Two equal rooms joined by one door

The hard box 0 < x < 6, 0 < y < 7 has a thin hard wall at x = 3, open for 1 < y < 4. Bound the lowest levels of the continuum −∇².

Bounds, including those on the lowest level's shift, are rounded outwards (lower ones down, upper ones up). Gaps and the shift come from the printed numbers.

Without the wall, the first levels are 85π²/1764 = 0.4756 and 193π²/1764 = 1.080. With the door shut, the first is 58π²/441 = 1.298. At energy E, the mode sin qy with q = mπ/7 has κ = √(q² − E), and with unit value at the wall and zero at both ends, its slope drops there by D = 2κ coth 3κ.

Weinstein's method lowers the levels by relaxing ψ = 0 on the wall to the single condition ∫gψ dy = 0. Take g = 1 on (0, 0.75), 8 on (0.75, 1), 12 on (4, 4.25) and 1 on (4.25, 7), so that G = ∫g sin qy dy = [1 + 7 cos(3q/4) − 8 cos(q) + 12 cos(4q) − 11 cos(17q/4) − cos(7q)]/q. At E = 0.755:

m | κ | D | G | G²/D ≤
1 | 0.7440i | −1.158 | 5.2635 | −23.92
2 | 0.2251 | 0.7651 | −1.924 | 4.84
3 | 1.0285 | 2.066 | 1.569 | 1.20
4 | 1.5709 | 3.142 | 4.664 | 6.93
5 | 2.069 | 4.138 | 2.818 | 1.92
6 | 2.549 | 5.098 | −1.215 | 0.29
7 | 3.019 | 6.038 | 2.951 | 1.45
8 | 3.4837 | 6.967 | 2.268 | 0.74
9 | 3.9446 | 7.889 | −2.364 | 0.71
10 | 4.403 | 8.806 | −1.846 | 0.39

The later terms add at most 5.42, for a total of at most −0.03. A negative total means that the constraint removes the one level below E, so λ₁ ≥ 0.755. From above, let ψ solve −∇²ψ = Eψ in each room. Across the door it is piecewise linear, with 0 at the ends and 2 at 1.5, 3 at 2.5 and 2 at 3.5. Its transform is F = [−4 sin(q) + 3 sin(3q/2) + 2 sin(5q/2) + 3 sin(7q/2) − 4 sin(4q)]/q². At E = 0.804:

m | κ | D | F | F²D ≤
1 | 0.77626i | −1.4696 | 5.1492 | −38.96
2 | 0.04101 | 0.6700 | 3.8435 | 9.90
3 | 1.004 | 2.018 | −0.835 | 1.41
4 | 1.555 | 3.111 | −2.3816 | 17.65
5 | 2.057 | 4.114 | −0.750 | 2.32
6 | 2.539 | 5.078 | 0.095 | 0.05
7 | 3.011 | 6.022 | −0.405 | 0.99
8 | 3.4766 | 6.953 | −0.283 | 0.56
9 | 3.9384 | 7.877 | 0.365 | 1.05
10 | 4.3975 | 8.795 | 0.317 | 0.89

The later terms add at most 3.94, for a total of at most −0.2. This has the sign of ∫|∇ψ|² − Eψ², so λ₁ ≤ 0.804. With several functions of each kind the sums become matrices, whose negative eigenvalues count the levels. The first row below starts afresh, with a constant g on each piece of wall and a single hat function in each door, and later rows subdivide these, most finely near the wall's tips. Levels that the first row already fixes to within 0.05% are left out.

functions g, ψ | λ₁ | λ₃ | λ₅ | λ₁'s gap/shift | time
2, 1 | 0.677 to 0.863 | 1.61 to 1.75 | 2.29 to 2.87 | 36% | 0.1 s
7, 5 | 0.769 to 0.794 | 1.664 to 1.687 | 2.574 to 2.632 | 4.8% | 0.1 s
14, 11 | 0.7776 to 0.7837 | 1.674 to 1.680 | 2.595 to 2.608 | 1.2% | 0.2 s
29, 23 | 0.78016 to 0.78066 | 1.676 to 1.677 | 2.600 to 2.602 | 0.097% | 0.3 s

The shift of λ₁ from the shut room is 0.5173 to 0.5179, and the table divides by the first. This shift is also the splitting from the lowest odd state, since that ignores the door.